Ising model on the ABC-stacked kagome lattice, with J₁, J₂ and J₃

The infinite ABC-stacked kagome lattice has sites (3,0,0), (1,1,0), (0,1,1), repeated with periods (2,0,1), (0,2,−1) and (−2,2,1), with metric R² = x² + xy + y² + 4z². Each site has a spin σ = ±1, and H = Σ J σᵢσⱼ, counting each pair once, with couplings labelled by symmetry class.

class | R² | example | pairs per site
1 | 3 | (3,0,0) to (1,1,0) | 2
2 | 5 | (1,1,0) to (0,1,1) | 2
3 | 8 | (−2,1,0) to (0,1,1) | 2

Bound the ground-state energy per site, E₀, for (J₁, J₂, J₃) = (4, −4, −3), (6, 3, 1), (2, −1, 1) and (2, 1, −1).

With spatial averages C = ⟨σᵢσⱼ⟩, the energy per site is E = 2J₁C₁ + 2J₂C₂ + 2J₃C₃. An inequality that holds in every state of a small cluster can be averaged over all the cluster's symmetry images. That makes it a linear constraint on these moments in any configuration, periodic or not. Below, a, b, c, … are the values on a cluster's sites, in order, and brackets give the classes of their pairs. Each step adds a constraint that the last optimum violates, and minimizes E again. The steps were picked from a wider search, with the final certificate known.

For (4, −4, −3), E = 8C₁ − 8C₂ − 6C₃. Term by term, E ≥ −22 at the moments (C₁, C₂, C₃) = (−1, 1, 1).
On the right triangle a (2,−1,0), b (1,1,0), c (0,1,1) [ab in class 1; bc in 2; ac in 3], ⟨(a+b−c)²⟩ = 3 + 2C₁ − 2C₂ − 2C₃ ≥ 1, as the sum is odd, so L₁ = 1 + C₁ − C₂ − C₃ ≥ 0. It was −2 at the last optimum; now linear programming gives E ≥ −10 at (−1, 1, −1).
On the triangle a (1,1,0), b (0,1,1), c (1,2,1) [bc in 1; ab, ac in 2], (b+c−a)² ≥ 1 gives L₂ = 1 + C₁ − 2C₂ ≥ 0. It was −2; now E ≥ −8 at (−1, 0, 0).
On (2,−1,0), (3,0,0), (1,1,0) [all pairs in class 1], (a+b+c)² ≥ 1 gives L₃ = 1 + 3C₁ ≥ 0. It was −2; now E ≥ −22/3 at (−1/3, 1/3, 1/3).
The certificate is E + 22/3 = 6L₁ + L₂ + (1/3)L₃, in which no term is negative. From above, a search of periodic cells suggests σ = −1 only where y ≡ 1 mod 4 (6-site cell). Per cell 8 of 12, 4 of 12 and 4 of 12 pairs are antiparallel, which matches the optimum, so E₀ = −22/3.
Relative to the ordering energy (a uniformly random configuration’s energy minus this one’s), 22/3, the gap went 200%, 36%, 9.1%, 0, and dropping one constraint reopens it to 55% (L₁), 18% (L₂) or 9.1% (L₃). For general couplings the multipliers are −2J₃ on L₁, J₃ − J₂ on L₂ and (2J₁ + J₂ + J₃)/3 on L₃. Varying J₂ alone, the proof holds for −5 ≤ J₂ ≤ −3. Below −5 the structure is beaten by σ = +1 everywhere, with moments (1, 1, 1). Above −3 it is beaten by σ = −1 only where x ≡ 0 mod 2 (3-site cell), with moments (−1/3, −1/3, 1).

For (6, 3, 1), E = 12C₁ + 6C₂ + 2C₃. With L₁ to L₃, E ≥ −12 at (−1/3, −1, −1).
On the sites of L₂, (a+b+c)² ≥ 1 gives L₄ = 1 + C₁ + 2C₂ ≥ 0. It was −4/3; now E ≥ −8 at (−1/3, −1/3, −1).
On the sites of L₁, (a+b+c)² ≥ 1 gives L₅ = 1 + C₁ + C₂ + C₃ ≥ 0. It was −2/3; now E ≥ −20/3 at (−1/3, −1/3, −1/3).
The certificate is E + 20/3 = (8/3)L₃ + 2L₄ + 2L₅. Take σ = −1 only at (1,1,0), (0,3,0), (−1,0,1), (0,1,1), (3,1,1), (1,0,2), with periods (4,−2,0), (0,2,2), (2,4,−1) (12-site cell). Per cell 16 of 24, 16 of 24 and 16 of 24 pairs are antiparallel, which matches the optimum, so E₀ = −20/3.
Relative to the ordering energy, 20/3, the gap went 80%, 20%, 0, and dropping one constraint reopens it to 80% (L₃), 40% (L₄) or 20% (L₅). As C₂ = −1/3 − (1/6)L₃ + (1/2)L₄, any configuration within ε of E₀ has −1/3 − (1/16)ε ≤ C₂ ≤ −1/3 + (1/4)ε.

For (2, −1, 1), E = 4C₁ − 2C₂ + 2C₃. With L₁ to L₅, E ≥ −4 at (−1/3, 1/3, −1).
The certificate is E + 4 = L₂ + L₃ + 2(1 + C₃). Take σ = −1 only where x + y + z ≡ 0 mod 2 (6-site cell). Per cell 8 of 12, 4 of 12 and 12 of 12 pairs are antiparallel, which matches the optimum, so E₀ = −4.
Relative to the ordering energy, 4, dropping one constraint reopens the gap to 33% (L₂). Dropping just L₃ costs nothing. For general couplings the multipliers are −J₂ on L₂, (2J₁ + J₂)/3 on L₃ and 2J₃ on (1 + C₃). Varying J₃ alone, the proof holds for J₃ ≥ 0. Below 0 the structure is beaten by σ = −1 only where y ≡ 1 mod 4 (6-site cell), with moments (−1/3, 1/3, 1/3).

For (2, 1, −1), E = 4C₁ + 2C₂ − 2C₃. With L₁ to L₅, E ≥ −4 at (−1/3, −1/3, 1).
The certificate is E + 4 = L₃ + L₄ + 2(1 − C₃). Take σ = −1 only where x ≡ 0 mod 2 (3-site cell). Per cell 4 of 6, 4 of 6 and 0 of 6 pairs are antiparallel, which matches the optimum, so E₀ = −4.
Relative to the ordering energy, 4, dropping one constraint reopens the gap to 33% (L₄). Dropping just L₃ costs nothing. As C₂ = −1/3 − (1/6)L₃ + (1/2)L₄, any configuration within ε of E₀ has −1/3 − (1/6)ε ≤ C₂ ≤ −1/3 + (1/2)ε.

The searches whose results were kept took under 0.01 s, with candidate clusters and inequalities already listed.